A spin-4 Bose gas with collision energies 2, 3, 0, 4, 3: bounds for all particle numbers

N bosons of spin f = 4 share one spatial mode, so each has 9 states. With n_F the number of pairs of total spin F = 0, 2, 4, 6, 8,
H = 2 n₀ + 3 n₂ + 4 n₆ + 3 n₈.
Bound the ground-state energy E_N for every N, and the energy per pair e = lim 2E_N/N².

Bounds are rounded outwards (lower ones down, upper ones up), and the certificate's constant and x_F terms down. Gaps and percentages come from the printed numbers.

The energy per pair is linear in the fractions x_F of pairs with each F, and any condensate bounds it from above. In one Zeeman state the x_F are squared Clebsch–Gordan coefficients, and the energies are about 3 for |4⟩, 3.467 for |3⟩, 2.310 for |2⟩, 2.673 for |1⟩ and 2.605 for |0⟩. The lowest has x = (0, 0, 45/143, 14/55, 28/65). Among all superpositions of two Zeeman states, the following have the two lowest interior minima. The state √p |4⟩ + √(1 − p) |−2⟩ has 3 p² + (1652/715) (1 − p)² + (1162/429) p(1 − p), which is at most 1.95910 at p = 0.367. The state √p |3⟩ + √(1 − p) |1⟩ has (52/15) p² + (8026/3003) (1 − p)² + (2216/715) p(1 − p), which is at most 2.25782 at p = 0.369. Varying all 9 amplitudes gives e ≤ 1.94755, with x ≈ (0, 0.0462, 0.4262, 0.2263, 0.3013).

For k = 1, …, 8, the rank-k multipole's square, N + 2 Σ R_k(F) n_F with the 6j symbol R_k(F) = 9{4 4 F; 4 4 k}, isn't negative. So G_k = Σ R_k(F) x_F ≥ −1/(N − 1), which tends to 0. Minimizing over the x_F under such conditions bounds e from below. Start from e ≥ 0 at x₄ = 1, and each time impose the violated one that gains most. Bounds come from the unrounded minima.
1. G₅ = (−572 x₀ + 247 x₂ − 166 x₄ + 241 x₆ + 16 x₈)/572 is −0.290 there. Imposing G₅ ≥ 0 gives e ≥ 1.20581, at x₂ = 166/413 and x₄ = 247/413. In its place, G₁ (which was −0.50) would give 1.15384, G₄ (which was −0.23) would give 0.37829 and G₂ (which was −0.15) would give 0.25988.
2. G₁ = (−20 x₀ − 17 x₂ − 10 x₄ + x₆ + 16 x₈)/20 is −0.641 there. Imposing G₁ ≥ 0 gives e ≥ 1.94505, at x₂ = 16/77, x₄ = 32/91 and x₈ = 63/143. In its place, G₄ (which was −0.20) would give 1.61354.
3. G₄ = (2002 x₀ − 299 x₂ − 467 x₄ + 721 x₆ + 196 x₈)/2002 is −0.0699 there. Imposing G₄ ≥ 0 gives e ≥ 1.94738, at x₂ ≈ 0.056, x₄ ≈ 0.422, x₆ ≈ 0.212 and x₈ ≈ 0.310.
All 8 now hold. As Σ x_F = 1,
2 x₀ + 3 x₂ + 4 x₆ + 3 x₈ ≥ 1.947383 + 4.70714 G₅ + 1.1471 G₁ + 0.0333333 G₄ + 5.873523 x₀,
so for every N, 1.947383 N(N − 1) − 5.8875733 N ≤ 2E_N ≤ 1.94755 N(N − 1). This certificate is rounded.

Unrounded, the best condensate has G₁ ≈ 0, G₂ ≈ 0, G₃ ≈ 0.23, G₄ ≈ 0.0047, G₅ ≈ 0, G₆ ≈ 0.18, G₇ ≈ 0.19, G₈ ≈ 0.067. With its energy rounded up to 1.94755, the excess of 0.000167 over 1.947383 comes from the certificate's terms (multiplier times value in the unrounded state), led by 0.0333333·0.00466 for G₄ (93%). The other 7% is rounding.

Any q of the bosons have at least the q-particle ground energy, so that energy per pair also bounds e. It can be taken for the plain H, or after subtracting the best multiples of the G_k.
q | levels | e ≥, plain | e ≥, with G_k | gap | time
2 | 5 | 0.00000 | 1.94738 | 0.024% | 1 ms
3 | 13 | 0.00000 | 1.94738 | 0.024% | 60 ms
4 | 33 | 0.98538 | 1.94738 | 0.024% | 0.1 s
6 | 151 | 1.18462 | 1.94738 | 0.024% | 0.1 s
8 | 526 | 1.47809 | 1.94738 | 0.024% | 0.4 s
Gaps are shares of 8/3 − 1.94755, the gain over the mean pair energy. So 1.94738 ≤ e ≤ 1.94755. With the energy capped at that upper bound, the linear program proves that the optimal condensate has x₀ ≤ 0.001 and a spin per boson, √(20 G₁), of at most 0.06.

At finite N, the bounds on E_N are:
N | ≥ (same certificate) | ≥ (linear program at this N) | ≤ (diagonalization) | ≤ (condensate)
6 | 11.5 | 11.5 | 17.8 | 29.3
8 | 30.9 | 30.9 | 41.4 | 54.6
9 | 43.6 | 43.6 | 53.3 | 70.2
12 | 93.2 | 93.2 | 106.5 | 128.6
16 | 186.5 | 186.5 | 206.7 | 233.8